Barta's bound for the XXZ model on a triangulated polyhedron with 12 vertices

For 12 spins 1/2, H = Σ (−SᵢˣSⱼˣ − SᵢʸSⱼʸ − 0.5 SᵢᶻSⱼᶻ) over 30 bonds: the path 1–2–…–12, 1–3, 1–11, 1–12, 2–4, 2–5, 2–11, 3–6, 3–12, 4–6, 5–8, 5–9, 5–11, 6–8, 6–12, 7–10, 7–12, 8–10, 9–11, 10–12. Bound the lowest energy E with total Sᶻ = 0, and the step from E to the lowest energy with Sᶻ = 1.

Bounds are rounded outwards (lower ones down, upper ones up) unless marked “about”, and the stars' minima are rounded down. Errors and the step's range come from the printed bounds.

Every exchange element is −1/2, though the graph has odd loops, so E ≥ min Hψ/ψ for any ψ > 0 on the 924 configurations with 6 spins down. If a counts antiparallel bonds, ψ = 1 has Hψ/ψ = −3.75 − 0.25a. As a is at most 20 and averages 30×2×6×6/(12×11) = 180/11, −8.75 ≤ E ≤ −7.840.

Take ψ = tᵃ with t = 1.04. Exchanging an antiparallel bond's spins adds −½t^(the change in a) to the diagonal energy. The worst configuration at each a:
a | configurations | down spins of the worst | Hψ/ψ
20 | 40 | {2,3,6,7,9,11} | 1.25 − ½(12t⁻¹ + 8t⁻²) ≥ −8.218
19 | 120 | {1,2,5,6,7,9} | 1 − ½(2t + 6 + 5t⁻¹ + 3t⁻² + 3t⁻³) ≥ −8.165
18 | 168 | {1,2,4,7,8,9} | 0.75 − ½(2t² + 2t + 6 + 6t⁻¹ + 2t⁻²) ≥ −8.181
17 | 128 | {1,2,3,7,8,9} | 0.5 − ½(2t² + 8t + 5 + 2t⁻¹) ≥ −8.204
16 | 160 | {1,2,5,6,7,8} | 0.25 − ½(t⁴ + 2t³ + 4t² + 2t + 5 + 2t⁻¹) ≥ −8.125
15 | 160 | {2,3,5,6,7,8} | −½(3t⁴ + 3t³ + 2t² + 3t + 1 + t⁻² + 2t⁻³) ≥ −7.935
14 | 48 | {1,2,4,5,6,8} | −0.25 − ½(4t⁴ + t³ + 2t² + 3t + 2 + t⁻¹ + t⁻³) ≥ −7.720
13 | 32 | {2,3,4,6,7,8} | −0.5 − ½(t⁵ + t⁴ + 4t³ + 4t² + t + 2t⁻¹) ≥ −7.588
12 | 52 | {2,4…8} | −0.75 − ½(2t⁶ + 3t⁴ + 6t³ + 1) ≥ −7.645
11 | 8 | {2…6,8} | −1 − ½(2t⁶ + 2t⁵ + 3t⁴ + 2t³ + 2t) ≥ −7.402
10 | 8 | {1…6} | −1.25 − ½(2t⁵ + 2t⁴ + 2t³ + 4t²) ≥ −6.925
So E ≥ −8.218. Raising t worsens the row a = 17, and lowering it a = 20. Numerically, those values of a hold 15% and 6.3% of the true state's weight.

For comparison, a star of d bonds with Sᶻ = m has its lowest level at −Δ/4 − ½√((d+1)²/4 + (Δ² − 1)m²) if |m| ≤ (d − 1)/2, where Δ = −0.5 is the zz coupling. Its polarized states, at Δd/4, lie higher. H is half the sum of the stars of 4, 5 and 6 bonds around every site, with the minima 0.125 − ½√(2.5² − 0.75×0.5²), 0.125 − 6/4 and 0.125 − ½√(3.5² − 0.75×0.5²), so E ≥ ½(−4×1.107 − 4×1.375 − 4×1.612) = −8.188.

The eigenvector certifies −7.91629 ≤ E ≤ −7.91628. Barta's and Rayleigh's bounds, each optimized, with parameters counted after symmetry and errors relative to that upper end:
  tᵃ (1 parameter): −8.208 (3.7%) and −7.9086 (0.097%)
  a factor per bond (5 parameters): −8.145 (2.9%) and −7.9121 (0.053%)
  + pairs at distance 2 (10 parameters): −7.939 (0.29%) and −7.91625 (<0.001%)
  + all pairs (10 parameters): −7.939 (0.29%) and −7.91625 (<0.001%)
Rayleigh's best t is about 1.061, and at its unrounded value Barta's bound is about −8.3.

With 5 spins down, such functions give [−7.825, −7.79985]. So by them alone the step lies between −7.825 + 7.91625 = 0.09125 and −7.79985 + 7.939 = 0.13915. That sector's eigenvector certifies [−7.79988, −7.79987], and the two eigenvectors narrow the difference to [0.1164, 0.11642].